Forces and potentials from energy bounds for ¹Σ⁺, ³Σ⁺ and ³Π in NeN¹⁵⁺ at R = 0.25 bohr

Two electrons move in the continuum around fixed nuclei: Ne and N are a distance R apart, where R = 0.25. In atomic units Ĥ = h₁ + h₂ + 1/r₁₂, with h = −∇²/2 − 10/r_Ne − 7/r_N. Energies omit the nuclear repulsion, 70/0.25 = 280. The point group is C∞v, of whose rotations about the z axis only multiples of 45° are used to sort the states. In each of the sectors ¹Σ⁺ (totally symmetric), ³Σ⁺ and ³Π (transforming like x), the levels are E₀ ≤ E₁ ≤ …, with each multiplet counted once. What does an enclosure of E₀ prove about the exact state?

Bounds are rounded outwards (lower ones and ρ down, upper ones up), and the factor 2λ + 2c − s is rounded up. Relative widths come from the printed numbers.

Certified lower bounds on the levels of h include −80.714 (1σ), −47.325 (2σ), −30.748 (1π), −26.106 (3σ), −18.255 (4σ), −16.393 (2π) and −14.441 (3π). Their sums bound the levels of Ĥ, as the repulsion is positive. Bazley's projection, 1/r₁₂ ≥ (Q r₁₂ Q)⁻¹ with Q spanned by the pairs of 21 orbitals, restores part of it:

sector | some low configurations without repulsion | Bazley's E₀ ≥ | Bazley's E₁ ≥
¹Σ⁺ | (1σ)² −161.428, 1σ 2σ −128.039, 1σ 3σ −106.820 | −156.009 | −123.297
³Σ⁺ | 1σ 2σ −128.039, 1σ 3σ −106.820, 1σ 4σ −98.969 | −124.808 | −104.598
³Π | 1σ 1π −111.462, 1σ 2π −97.107, 1σ 3π −95.155 | −108.679 | −95.334

A normalized ψ of K correlated Gaussians has λ = ⟨Ĥ⟩ and r = (Ĥ − λ)ψ. Even with half its kinetic energy, h is certified to stay above −132. So with T the electrons' kinetic energy and any s > 0, Ĥ + c ≥ (T + s)/2 for c = 264 + s/2. Given ρ ≤ E₁ and μ ≥ ⟨r|(Ĥ + c)⁻¹|r⟩, the weighted Temple inequality bounds λ − E₀ by ε = μ(ρ + c)/(ρ − λ). Where Bazley's bound on E₀ is closer, ε is the distance to that. The part χ of ψ orthogonal to the exact state lies above ρ and has ⟨χ|Ĥ − E₀|χ⟩ ≤ ε, so ‖χ‖² ≤ b = ε/(ρ − λ) and ⟨χ|T|χ⟩ ≤ τ = 2ε + (2λ + 2c − s)b. By hydrogen's inequality ⟨χ|1/r|χ⟩ ≤ ‖χ‖‖∇χ‖, its 1/r₁₂ is at most √(bτ), and its Σ1/r over both electrons twice that. For an operator A ≥ 0, √⟨A⟩ obeys the triangle inequality, so the exact mean lies between the two values (√⟨ψ|A|ψ⟩ ± √⟨χ|A|χ⟩)², once the larger is divided by 1 − b. Each step is rounded outwards, with μ covering the rounding of λ, and each ± has one more unit in its last digit for the rounding of the root before it.

¹Σ⁺ has ρ = −123.3, s = 50 and c = 289. Some smaller bases give:

K | λ | μ | ε | b | τ | √(T in ψ) ± √τ | exact T
32 | −155.5037 | 0.0186 | 0.0958 | 0.00298 | 0.839 | 9.708 ± 0.917 | [77, 114]
64 | −155.51034 | 0.00157 | 0.00808 | 0.000251 | 0.0707 | 9.709 ± 0.267 | [89, 100]
128 | −155.510856 | 0.000110 | 0.000566 | 1.76×10⁻⁵ | 0.00496 | 9.7089 ± 0.0706 | [92.8, 95.7]

At K = 256 (19 s), λ = −155.5108883 and μ = 1.10×10⁻⁵. Rounding up, ε = 0.0000566, b = 0.0000566/32.2108883 = 1.76×10⁻⁶, τ = 2·0.0000566 + 216.98·1.76×10⁻⁶ = 0.000496 and √(bτ) = 2.96×10⁻⁵.

A | mean in ψ | its root ± √(bound in χ) | exact mean | relative width
T | 94.26295 | 9.7089 ± 0.0224 | [93.82, 94.70] | 0.93%
1/r₁₂ | 5.777687 | 2.40368 ± 0.00546 | [5.751, 5.804] | 0.92%
Σ1/r_Ne | 18.142634 | 4.25942 ± 0.00771 | [18.07, 18.21] | 0.77%
Σ1/r_N | 10.589311 | 3.25412 ± 0.00771 | [10.53, 10.64] | 1.0%

³Σ⁺ has ρ = −104.6, s = 50 and c = 289. Some smaller bases give:

K | λ | μ | ε | b | τ | √(T in ψ) ± √τ | exact T
32 | −124.717 | 0.0321 | 0.091 | 0.00453 | 1.45 | 10.01 ± 1.22 | [77, 127]
64 | −124.7299 | 0.00285 | 0.0262 | 0.00131 | 0.418 | 10.010 ± 0.648 | [87, 114]
128 | −124.73086 | 0.000245 | 0.00225 | 0.000112 | 0.0357 | 10.010 ± 0.190 | [96.4, 104.1]

At K = 256 (20 s), λ = −124.730941 and μ = 4.07×10⁻⁵. Rounding up, ε = 0.000373, b = 0.000373/20.130941 = 1.86×10⁻⁵, τ = 2·0.000373 + 278.54·1.86×10⁻⁵ = 0.00593 and √(bτ) = 0.000333.

A | mean in ψ | its root ± √(bound in χ) | exact mean | relative width
T | 100.19067 | 10.0095 ± 0.0772 | [98.6, 101.8] | 3.2%
1/r₁₂ | 3.27371 | 1.8093 ± 0.0184 | [3.20, 3.35] | 4.6%
Σ1/r_Ne | 14.37808 | 3.7918 ± 0.0260 | [14.18, 14.58] | 2.8%
Σ1/r_N | 12.05922 | 3.4726 ± 0.0260 | [11.87, 12.25] | 3.2%

³Π has ρ = −95.34, s = 50 and c = 289 (its Gaussians also reach ³Φ, which Bazley's bound puts above −92.514). Some smaller bases give:

K | λ | μ | ε | b | τ | √(T in ψ) ± √τ | exact T
32 | −108.594 | 0.0168 | 0.085 | 0.00642 | 2.17 | 8.45 ± 1.49 | [48, 100]
64 | −108.6007 | 0.00233 | 0.0341 | 0.00258 | 0.871 | 8.449 ± 0.935 | [56, 89]
128 | −108.60146 | 0.000480 | 0.00701 | 0.000529 | 0.179 | 8.449 ± 0.425 | [64, 79]

At K = 256 (28 s), λ = −108.60158 and μ = 0.000137. Rounding up, ε = 0.00201, b = 0.00201/13.26158 = 0.000152, τ = 2·0.00201 + 310.80·0.000152 = 0.0513 and √(bτ) = 0.00280.

A | mean in ψ | its root ± √(bound in χ) | exact mean | relative width
T | 71.3883 | 8.449 ± 0.228 | [67.5, 75.4] | 11%
1/r₁₂ | 2.81304 | 1.6772 ± 0.0531 | [2.63, 3.00] | 13%
Σ1/r_Ne | 12.50150 | 3.5357 ± 0.0750 | [11.9, 13.1] | 9.6%
Σ1/r_N | 8.25543 | 2.8732 ± 0.0750 | [7.82, 8.70] | 11%

The total energy E is E₀ ∈ [λ − ε, λ] plus the centres' own 280. The virial theorem gives the force on a uniform stretch, −R dE/dR = E + ⟨T⟩:

state | E | E + ⟨T⟩ | dE/dR | the frame tends to
¹Σ⁺ | [124.4890, 124.4892] | [218.3090, 219.1892] | [−876.8, −873.2] | expand
³Σ⁺ | [155.2686, 155.2691] | [253.8686, 257.0691] | [−1029, −1015] | expand
³Π | [171.3964, 171.3985] | [238.8964, 246.7985] | [−988, −955] | expand

The exact means are ordered as follows.
T: ³Π < ¹Σ⁺ < ³Σ⁺
1/r₁₂: ³Π < ³Σ⁺ < ¹Σ⁺
Σ1/r_Ne: ³Π < ³Σ⁺ < ¹Σ⁺
Σ1/r_N: ³Π < ¹Σ⁺ < ³Σ⁺